Delsarte–Yudin bounds for 38 particles on a circle with the soft-core repulsion 1/(1 + (r/1.2)⁶)

N = 38 classical particles lie on the unit circle in ℝ², and r is the chord between two. The energy E sums 1/(1 + (r/1.2)⁶) over all 703 pairs, and E₀ is its minimum. Particles may coincide.

Bounds are rounded outwards (lower ones down, upper ones up). Gaps and the slack on the trial come from the printed bounds, and shares of the slack are rounded so that they add up.

Write 1/(1 + (r/1.2)⁶) as f(t), with t = x·y = 1 − r²/2. For a pair at the angle θ put P_k(t) = cos kθ. By the addition theorem, each structure factor S_k = 1 + (1/19) Σ_pairs P_k(t) is a sum of squares. For h = Σ c_k P_k,
E = 722 c₀ − 19 h(1) + Σ_pairs (f − h) + 19 Σ_(k≥1) c_k S_k,
so E₀ ≥ 722 c₀ − 19 h(1) if h ≤ f and c₁, c₂, … ≥ 0. Numerically f = 0.448 + 0.539 P₁ + 0.118 P₂ − 0.0563 P₃ − 0.0533 P₄ − 0.0113 P₅ + 0.00854 P₆ + … The negative P₃ term rules out h = f.

Linear programs find h, and interval arithmetic proves h ≤ f. The dual optimum (uncertified) gives a particle w partners at each contact point t, and its first negative S_k shows the least degree worth trying next.
degree | t (w) with w ≥ 0.01 | f(t) | lower bound | next S_k ≤ −0.002 (k ≤ 38) | seconds
1 | −0.027 (37) | 0.256 | 180.1 | S₂ = −36 | 0.02
2 | −1 (7.4), −0.178 (19.6), 1 (9.9) | 0.045, 0.186, 1 | 264.37 | S₅ = −12 | 0.03
5 | −0.942 (8.7), −0.142 (18.4), 1 (9.9) | 0.048, 0.2, 1 | 265.38 | S₆ = −5.2 | 0.04
6 | −1 (3.5), −0.828 (5.6), −0.166 (17.7), 1 (10.1) | 0.045, 0.058, 0.191, 1 | 265.71 | S₉ = −13 | 0.05
9 | −0.941 (7), −0.671 (2.3), −0.175 (17.5), 1 (10.2) | 0.049, 0.074, 0.187, 1 | 265.77 | S₁₂ = −3.6 | 0.04
12 | −1 (0.48), −0.932 (6.8), −0.643 (2.1), −0.174 (17.4), 1 (10.2) | 0.045, 0.049, 0.078, 0.187, 1 | 265.78 | S₁₃ = −3.9 | 0.04
16 | −1 (0.2), −0.943 (6.5), −0.757 (1.7), −0.51 (1.3), −0.169 (17.1), 1 (10.2) | 0.045, 0.048, 0.064, 0.098, 0.189, 1 | 265.79 | S₁₇ = −0.95 | 0.05
22 | −1 (0.2), −0.94 (6.5), −0.766 (1.7), −0.5 (1.2), −0.174 (17.1), 1 (10.2) | 0.045, 0.049, 0.063, 0.1, 0.187, 1 | 265.79 | – | 0.07

The best of 300 descents puts the particles on 4 sites, to within r = 0.02: 2 sites holding 10 and 2 sites holding 9. Pairs of sites lie at t = −0.999 (×2), −0.042 (×1), −0.0004 (×2), 0.043 (×1). Its S_k start 0.019, 0.00013, 0.26, 38, 0.055, 0.0011. Its verified energy gives 265.79 ≤ E₀ ≤ 267.91. Random positions average 315.18, so the correlation energy (the amount that the upper bound saves) is 47.27. Relative to the correlation energy, the gap is 186% at degree 1, 7.5% at 2, 5.4% at 5, 4.7% at 6, 4.5% at 9, 4.5% at 12, 4.5% at 16 and 4.5% at 22.

A short certificate is exactly
h = 0.39427 + 0.4687 P₁ + 0.124 P₂ + 0.009 P₅ + 0.004 P₆,
with h ≤ f proved on 14 subintervals. It has h(1) = 0.99997 against f(1) = 1, so E₀ ≥ 265.66. Its slack on the trial is 2.25. From unrounded values, the S_k supply 7.9% of that, including S₁ (7.5%). The table shares out the rest, assigning the trial's pairs to the nearest local minimum of f − h.
t | P₁, P₂, P₅, P₆ | f | h | pairs | share of slack
−1 | −1, 1, −1, 1 | 0.04458 | 0.04457 | 180 | 0.1%
−0.828 | −0.828, 0.371, 0.986, −0.909 | 0.05759 | 0.05745 | 0 | 0%
−0.168 | −0.168, −0.944, −0.747, −0.529 | 0.18979 | 0.18968 | 361 | 91.8%
1 | 1, 1, 1, 1 | 1.00000 | 0.99997 | 162 | 0.2%

The same h gives E₀ ≥ 0.197135N² − 0.499985N for every N.
N | lower | trial's sites × occupancy | upper
36 | 237.48 | 1×10 + 2×9 + 1×8 | 239.76
37 | 251.37 | 1×10 + 3×9 | 253.47
38 | 265.66 | 2×10 + 2×9 | 267.91
39 | 280.34 | 3×10 + 1×9 | 282.63
40 | 295.41 | 4×10 | 297.64

Must particles come close? If all pairs have r ≥ r₀, h ≤ f is only needed there, and degree 38 gives E ≥ 265.85 for r₀ = 0.02, E ≥ 266.52 for r₀ = 0.05 and E ≥ 284.0 for r₀ = 0.1. The last exceeds the upper bound, so every ground state has a pair with r < 0.1.